The best shape of cluster for the t–J model on the Kekulé honeycomb lattice at n = 5/6

Spin-½ electrons move on an infinite two-dimensional lattice with sites A, B, C, D, E and F in each cell, and the operators c are projected so that no site is doubly occupied. Each cell's bonds, with the far end's cell offset in brackets, are of two types:
  α (in hexagons): A–B, A–F, B–C, C–D, D–E, E–F, with t = 1, J = 1.5
  β (between hexagons): A–D(1,0), B–E(0,1), F–C(1,−1), with t = 0.7, J = 0.73
Each site has three bonds.

  H = Σ_bonds [−t T_ij + J(S_i·S_j − (1/4) n_i n_j)],

with T_ij = Σ_σ (c†_iσ c_jσ + h.c.), n_i = n_i↑ + n_i↓ and S_i the spin at i. There are n = 5/6 electrons per site, or 5 per cell, and e is the ground-state energy per site.

Which of these clusters of seven sites gives the highest lower bound on e? Sites are named by position, so B10 is site B of cell (1,0).
  (a) A01 B01 C01 E02 B10 D11 E11
  (b) A00 F01 A10 B10 C10 D10 D20
  (c) A00 B00 C00 B10 C10 D10 E11
  (d) A00 B00 C00 D01 E01 F01 C10
  (e) A00 B00 C00 D00 F00 E01 D10
  (f) A00 B00 C00 D00 C01 D01 E01
  (g) A00 B00 C00 D00 F00 D01 E01
  (h) A00 B00 C00 E01 F01 C10 D10
  (i) A00 B00 C00 D00 E00 F00 E01

Bounds are rounded outwards (lower ones down, upper ones up). Gaps come from the printed numbers.

Averaging a ground state over the lattice's symmetries keeps its energy and gives equivalent terms equal means. All sites are equivalent. So if a cluster operator h has the same total coefficient, for each type of term, as one cell of H − μ Σ n_i, then 6e − 5μ = ⟨h⟩, which is at least the lowest level λ of h over all sectors of particle number and Sᶻ. Each bound has its own best μ, and a cluster's means refer to a mixture of the lowest states of h with the right density. A cell has six α bonds and three β bonds, so with the sites numbered as listed, equal weights are:
cluster | bonds | shape | weight of a bond (α, β) | of a site
(a) | α 12 23 67, β 16 24 57 | tree | 2, 1 | 6/7
(b) | α 34 45 56, β 16 25 37 | tree | 2, 1 | 6/7
(c) | α 12 23 45 56, β 16 47 | path | 3/2, 3/2 | 6/7
(d) | α 12 23 45 56, β 25 67 | tree | 3/2, 3/2 | 6/7
(e) | α 12 15 23 34, β 17 26 | tree | 3/2, 3/2 | 6/7
(f) | α 12 23 34 56 67, β 27 | tree | 6/5, 3 | 6/7
(g) | α 12 15 23 34 67, β 27 | tree | 6/5, 3 | 6/7
(h) | α 12 23 45 67, β 17 24 56 | 6-ring, one dangling site | 3/2, 1 | 6/7
(i) | α 12 16 23 34 45 56, β 27 | 6-ring, one dangling site | 1, 3 | 6/7

Upper bounds come from trial states. Uncorrelated sites, filled at random, have energy −373/1152. A Fermi sea with one fixed spin direction on each site in a tripled cell (a net spin of 0.08 per site, densities that differ by up to 0.57 on equivalent sites) gives e ≤ −0.8420. Separate strips holding 8/9 of the bonds, in matrix-product states of bond dimension 120, give e ≤ −1.1068. A gap is the distance from a lower bound to −1.1068, relative to the energy −373/1152 + 1.1068 ≈ 0.7830 gained over the uncorrelated sites.

Each bound is at its best μ. N lists the particle numbers in one optimal mixture, with uncertified probabilities.
cluster | equal weights | optimized weights | gap | N | seconds
(a) | −1.3935 | −1.2860 | 23% | 5 (0.17), 6 (0.83) | 0.9
(b) | −1.3346 | −1.2699 | 21% | 5 (0.17), 6 (0.83) | 0.3
(c) | −1.3914 | −1.3624 | 33% | 5 (0.17), 6 (0.83) | 0.3
(d) | −1.3476 | −1.2750 | 21% | 4 (0.07), 5 (0.25), 6 (0.47), 7 (0.21) | 0.4
(e) | −1.3245 | −1.2428 | 17% | 5 (0.17), 6 (0.83) | 0.3
(f) | −1.3757 | −1.2700 | 21% | 5 (0.17), 6 (0.83) | 0.3
(g) | −1.3859 | −1.2657 | 20% | 5 (0.17), 6 (0.83) | 0.4
(h) | −1.4234 | −1.2851 | 23% | 5 (0.17), 6 (0.83) | 0.5
(i) | −1.3328 | −1.2372 | 17% | 5 (0.38), 6 (0.41), 7 (0.21) | 0.3

Cluster (i) is best after optimization, while with equal weights (e) is best. Reweighting helps (h) most, by 0.1383.

The weights of (c), at μ = −0.06, round to
  h = −1.84 T_12 − 1.14 T_23 − 1.09 T_45 − 1.93 T_56 − 1.84 T_16 − 0.26 T_47 + 2.75 S_1·S_2 + 1.75 S_2·S_3 + 1.75 S_4·S_5 + 2.75 S_5·S_6 + 2.23 S_1·S_6 − 0.04 S_4·S_7 − 0.81 n_1 n_2 − 0.46 n_2 n_3 − 0.04 n_4 n_5 − 0.94 n_5 n_6 − 0.6275 n_1 n_6 + 0.08 n_4 n_7 + 0.02 n_1 + 0.66 n_2 + 0.08 n_3 − 0.6 n_4 + 0.38 n_5 + 0.07 n_6 − 0.25 n_7.
With 0, 1, 2, … electrons the lowest levels are about 0.00, −2.98, −5.27, −6.58, −7.61, −7.873, −7.874, −7.77. The proved minimum gives e ≥ [−7.8743 − 0.06 × 5]/6 ≥ −1.3624.

The weights of (e), at μ = −0.1, round to
  h = −2.93 T_12 − 1.07 T_15 − 1.69 T_23 − 0.31 T_34 − 1.06 T_17 − 1.04 T_26 + 4.01 S_1·S_2 + 1.8 S_1·S_5 + 2.57 S_2·S_3 + 0.62 S_3·S_4 + 1.15 S_1·S_7 + 1.04 S_2·S_6 − 0.32 n_1 n_2 − 0.2 n_1 n_5 − 1.39 n_2 n_3 − 0.34 n_3 n_4 + 0.0225 n_1 n_7 − 0.57 n_2 n_6 − 1.07 n_1 + 0.52 n_2 + 1.25 n_3 + 0.3 n_4 − 0.15 n_5 + 0.18 n_6 − 0.43 n_7.
The levels are about 0.00, −4.00, −6.07, −6.50, −6.941, −6.960, −6.956, −6.88. The proved minimum gives e ≥ [−6.9598 − 0.1 × 5]/6 = −1.2433. A separate certificate, not shown, has less rounded coefficients, and its own minimum over all particle numbers gives −1.2428.

For (i), at μ = −0.07, h is the sum over rows of the coefficient times the average of the operators.
operators | equal share | mean at equal shares (uncertified) | optimized coefficient, rounded
T_ij on α bonds, total −6:
  T_12, T_23 | 1/3 | 0.28 | −4.13
  T_16, T_34 | 1/3 | 0.16 | −0.99
  T_45, T_56 | 1/3 | 0.10 | −0.88
S_i·S_j on α bonds, total 9:
  S_1·S_2, S_2·S_3 | 1/3 | −0.22 | 6.26
  S_1·S_6, S_3·S_4 | 1/3 | −0.43 | 1.39
  S_4·S_5, S_5·S_6 | 1/3 | −0.40 | 1.35
n_i n_j on α bonds, total −2.25:
  n_1 n_2, n_2 n_3 | 1/3 | 0.61 | −1.73
  n_1 n_6, n_3 n_4 | 1/3 | 0.82 | −0.68
  n_4 n_5, n_5 n_6 | 1/3 | 0.89 | 0.16
n_i, total 0.42:
  n_1, n_3 | 2/7 | 0.88 | 0.92
  n_2 | 1/7 | 0.72 | 0.46
  n_4, n_6 | 2/7 | 0.93 | 0.21
  n_5 | 1/7 | 0.94 | −0.3
  n_7 | 1/7 | 0.53 | −0.87
The terms that leave no choice add −2.1 T_27 + 2.19 S_2·S_7 − 0.5475 n_2 n_7.
The levels are about 0.00, −3.46, −5.64, −6.46, −6.91, −7.074, −7.073, −7.071. The proved minimum gives e ≥ [−7.0740 − 0.07 × 5]/6 ≥ −1.2374. A separate certificate with less rounded coefficients gives −1.2372. Equal weights let ⟨n_5⟩ exceed ⟨n_7⟩ by 0.41, and the optimum brings both to about 0.83.

The gap 0.1304 of (i) splits among the terms of H by the difference of their uncertified means:
term | coefficient per site | mean in the bound | in the best trial state | part of the gap
T_ij on α bonds | −1 | 0.2726 | 0.2444 | 0.0282
T_ij on β bonds | −0.35 | 0.3084 | 0.1561 | 0.0533
S_i·S_j on α bonds | 1.5 | −0.2910 | −0.3133 | −0.0335
n_i n_j on α bonds | −0.375 | 0.6790 | 0.6852 | −0.0023
S_i·S_j on β bonds | 0.365 | −0.2856 | −0.0505 | 0.0858
n_i n_j on β bonds | −73/800 | 0.6715 | 0.6854 | −0.0013
These approximate parts add up to 0.1302.

Two shapes can share H, each adding its own λ. Pairing (i) with (e) gives −1.2308, with (d) −1.2322 and with (h) −1.2360, and pairing it with (a), (b), (c), (f) or (g) gains nothing at this precision.

Result: −1.2308 ≤ e ≤ −1.1068, a gap of 16%. The lower bound comes from pairing (i) with (e), by a separate certificate that is not shown. The best mean-field energy found, −0.8420, is too high by 0.2648 to 0.3888.

With J tripled, the optimized bounds become (a) −3.1884, (b) −3.1658, (c) −3.3307, (d) −3.1787, (e) −3.1134, (f) −3.1663, (g) −3.1336, (h) −3.1882 and (i) −3.1126, so the lead is unchanged.